Ground-state bootstrap of an anharmonic well in a magnetic field

A spinless particle of unit mass and charge moves in ℝ³, with ħ = 1, in a uniform field B = 1 along z. H = ½(p − A)² + V, with A = ½B(−y, x, 0) and
  V = −(x² + y² + z²) + 0.1(x² + y² + z²)² − 0.25xyz.
Bound the ground energy E₀ on both sides.

Bounds, including those on V and trial energies, are rounded outwards (lower ones down, upper ones up). Widths, growth factors and percentages come from the printed numbers.

Expanded,
  H = 0.5p_x² + 0.5p_y² + 0.5p_z² − 0.5xp_y + 0.5yp_x + 0.1x⁴ + 0.2x²y² + 0.2x²z² + 0.1y⁴ + 0.2y²z² + 0.1z⁴ − 0.25xyz − 0.875x² − 0.875y² − z².
Means are averaged over the symmetries (x, y) → (−x, −y); (y, z) → (−y, −z) with complex conjugation; (x, y, z) → (y, −x, −z). The equations of motion are
  i[H, x] = p_x + 0.5y
  i[H, y] = p_y − 0.5x
  i[H, z] = p_z
  i[H, p_x] = 0.5p_y − 0.4x³ − 0.4xy² − 0.4xz² + 0.25yz + 1.75x
  i[H, p_y] = −0.5p_x − 0.4x²y − 0.4y³ − 0.4yz² + 0.25xz + 1.75y
  i[H, p_z] = −0.4x²z − 0.4y²z − 0.4z³ + 0.25xy + 2z
and stationarity gives
  O = xp_x: ⟨p_x²⟩ + 0.5⟨xp_y⟩ + 0.5⟨yp_x⟩ − 0.4⟨x⁴⟩ − 0.4⟨x²y²⟩ − 0.4⟨x²z²⟩ + 0.25⟨xyz⟩ + 1.75⟨x²⟩ = 0
  O = yp_y: ⟨p_y²⟩ − 0.5⟨xp_y⟩ − 0.5⟨yp_x⟩ − 0.4⟨x²y²⟩ − 0.4⟨y⁴⟩ − 0.4⟨y²z²⟩ + 0.25⟨xyz⟩ + 1.75⟨y²⟩ = 0
  O = zp_z: ⟨p_z²⟩ − 0.4⟨x²z²⟩ − 0.4⟨y²z²⟩ − 0.4⟨z⁴⟩ + 0.25⟨xyz⟩ + 2⟨z²⟩ = 0
No operator lowers the ground energy, so ⟨O†[H, O]⟩ ≥ 0:
  O = x − iy: −⟨xp_y⟩ + ⟨yp_x⟩ + 0.5⟨x²⟩ + 0.5⟨y²⟩ + 1 ≥ 0
  O = p_x + ip_y: −0.5⟨p_x²⟩ − 0.5⟨p_y²⟩ + 0.4⟨x³p_y⟩ − 0.4⟨x²yp_x⟩ + 0.4⟨xy²p_y⟩ + 0.4⟨xz²p_y⟩ − 0.4⟨y³p_x⟩ − 0.4⟨yz²p_x⟩ + 0.25⟨xzp_x⟩ − 0.25⟨yzp_y⟩ − 1.75⟨xp_y⟩ + 1.75⟨yp_x⟩ + 0.8⟨x²⟩ + 0.8⟨y²⟩ + 0.4⟨z²⟩ − 1.75 ≥ 0
  O = p_x − ip_y: 0.5⟨p_x²⟩ + 0.5⟨p_y²⟩ − 0.4⟨x³p_y⟩ + 0.4⟨x²yp_x⟩ − 0.4⟨xy²p_y⟩ − 0.4⟨xz²p_y⟩ + 0.4⟨y³p_x⟩ + 0.4⟨yz²p_x⟩ − 0.25⟨xzp_x⟩ + 0.25⟨yzp_y⟩ + 1.75⟨xp_y⟩ − 1.75⟨yp_x⟩ + 0.8⟨x²⟩ + 0.8⟨y²⟩ + 0.4⟨z²⟩ − 1.75 ≥ 0
  O = p_x − ix: −⟨p_x²⟩ + 0.5⟨xp_y⟩ − 0.5⟨yp_x⟩ − 0.4⟨x⁴⟩ − 0.4⟨x²y²⟩ − 0.4⟨x²z²⟩ + 0.25⟨xyz⟩ + 2.35⟨x²⟩ + 0.2⟨y²⟩ + 0.2⟨z²⟩ − 0.375 ≥ 0
  O = p_z − iz: −⟨p_z²⟩ − 0.4⟨x²z²⟩ − 0.4⟨y²z²⟩ − 0.4⟨z⁴⟩ + 0.25⟨xyz⟩ + 0.2⟨x²⟩ + 0.2⟨y²⟩ + 2.6⟨z²⟩ − 0.5 ≥ 0
Products of x and p are Weyl-ordered.

The lowest Landau level and V ≥ −3.109, which a sum of squares proves, give E₀ ≥ −2.609. With mixed moments, H equals −2.4 + Σ v†Gv, where the positive pivots of G's Gaussian elimination show that it is a sum of squares:
  v = (y² + z², x², 1), G = [0.1, 0.0811, −0.553; 0.0811, 0.1, −0.507; −0.553, −0.507, 3.211], pivots ≈ 0.10, 0.034, 0.053
    v†Gv = 0.1x⁴ + 0.1622x²y² + 0.1622x²z² + 0.1y⁴ + 0.2y²z² + 0.1z⁴ − 1.014x² − 1.106y² − 1.106z² + 3.211
  v = (p_z, ixy, iz), G = [0.5, 0.134, −0.227; 0.134, 0.0378, −0.0625; −0.227, −0.0625, 0.106], pivots ≈ 0.50, 0.0019, 0.0015
    v†Gv = 0.5p_z² + 0.0378x²y² − 0.125xyz + 0.106z² − 0.227
  v = (p_y, ip_x, ixz, iy, x), G = [0.5, −0.424, 0.0705, −0.331, −0.25; −0.424, 0.5, 0, 0.25, 0.253; 0.0705, 0, 0.0378, −0.0625, −0.0177; −0.331, 0.25, −0.0625, 0.231, 0.157; −0.25, 0.253, −0.0177, 0.157, 0.139], pivots ≈ 0.50, 0.14, 0.0024, 0.0020, 0.0019
    v†Gv = 0.5p_x² + 0.5p_y² − 0.5xp_y + 0.5yp_x + 0.0378x²z² − 0.125xyz + 0.139x² + 0.231y² − 0.584
So E₀ ≥ −2.4.

By themselves, squares O†O with O above weight 2 add nothing, since their leading terms can't cancel. They count in the rows that impose both ⟨O†O⟩ ≥ 0 and ⟨O†[H, O]⟩ ≥ 0. The weights are 1 for x, y and z and 2 for each momentum. The table has the least and greatest ⟨H⟩ that the constraints allow, for all O up to a weight, from exactly checked semidefinite duals. The width between them is relative to E₀ − min V ≈ 1.72.

constraints | free moments | lower | upper | width | seconds
squares only | 12 | −2.30 | none | — | 0.05
both, weight 2 | 12 | −2.30 | −0.80 | 0.87 | 0.1
both, weight 3 | 32 | −1.53 | −0.87 | 0.38 | 0.4
both, weight 4 | 68 | −1.406 | −1.20 | 0.12 | 3
both, weight 5 | 135 | −1.3927 | −1.331 | 0.036 | 33

A trial state with 24 oscillator states a mode gives E₀ ≤ −1.3914. With constraints left out at weight 4, each bound's distance from the opposite end of the best interval, [−1.3927, −1.3914], grows by the factor in brackets:

restriction | lower | upper
momenta appear in no product | −1.78 (×27) | −0.83 (×2.9)
no product of two momenta | −1.432 (×2.8) | −1.20 (×1.0)
no O above weight 2 mixes variables | −1.76 (×25) | −0.82 (×3.0)
⟨O†[H, O]⟩ ≥ 0 only to weight 3, stationarity kept | −1.52 (×8.8) | −0.87 (×2.7)
⟨O†O⟩ only to weight 3 | −1.462 (×4.8) | −1.17 (×1.2)

With ⟨H⟩ at most the trial state's energy, the constraints bound other means, beside uncertified values.

mean of | certified at weight 4 | an optimum with squares only
L = xp_y − yp_x | [0.76, 1.51] | 0.96
x² + y² | [3.08, 3.77] | 3.57
(x² + y²)² | [13.4, 18.0] | 12.78

The trial states (x + iy)ᵐ exp(−(x² + y²)/4v − z²/4.4) have energies
  m = 0: 0.25/v − 6857/11000 − 1.31v + 0.8v² ≤ −0.883 at v = 0.98
  m = 1: 0.5/v − 12357/11000 − 2.62v + 2.4v² ≤ −1.072 at v = 0.74
  m = 2: 0.75/v − 17857/11000 − 3.93v + 4.8v² ≤ −1.005 at v = 0.62
At B = 0, weight 4 and a trial state put the ground energy in [−1.6208, −1.6163], so the diamagnetic shift is in [0.2236, 0.2294]. Keeping the zero-field state adds B²⟨x² + y²⟩/8 ≈ 0.394, which is 72% above the shift's upper bound. In other fields, at weight 4:

B | E₀ | ⟨xp_y − yp_x⟩
0.5 | [−1.55, −1.38] | [−0.04, 0.87]
1.5 | [−1.25, −0.97] | [0.6, 2.6]
2 | [−1.07, −0.73] | [1.0, 3.5]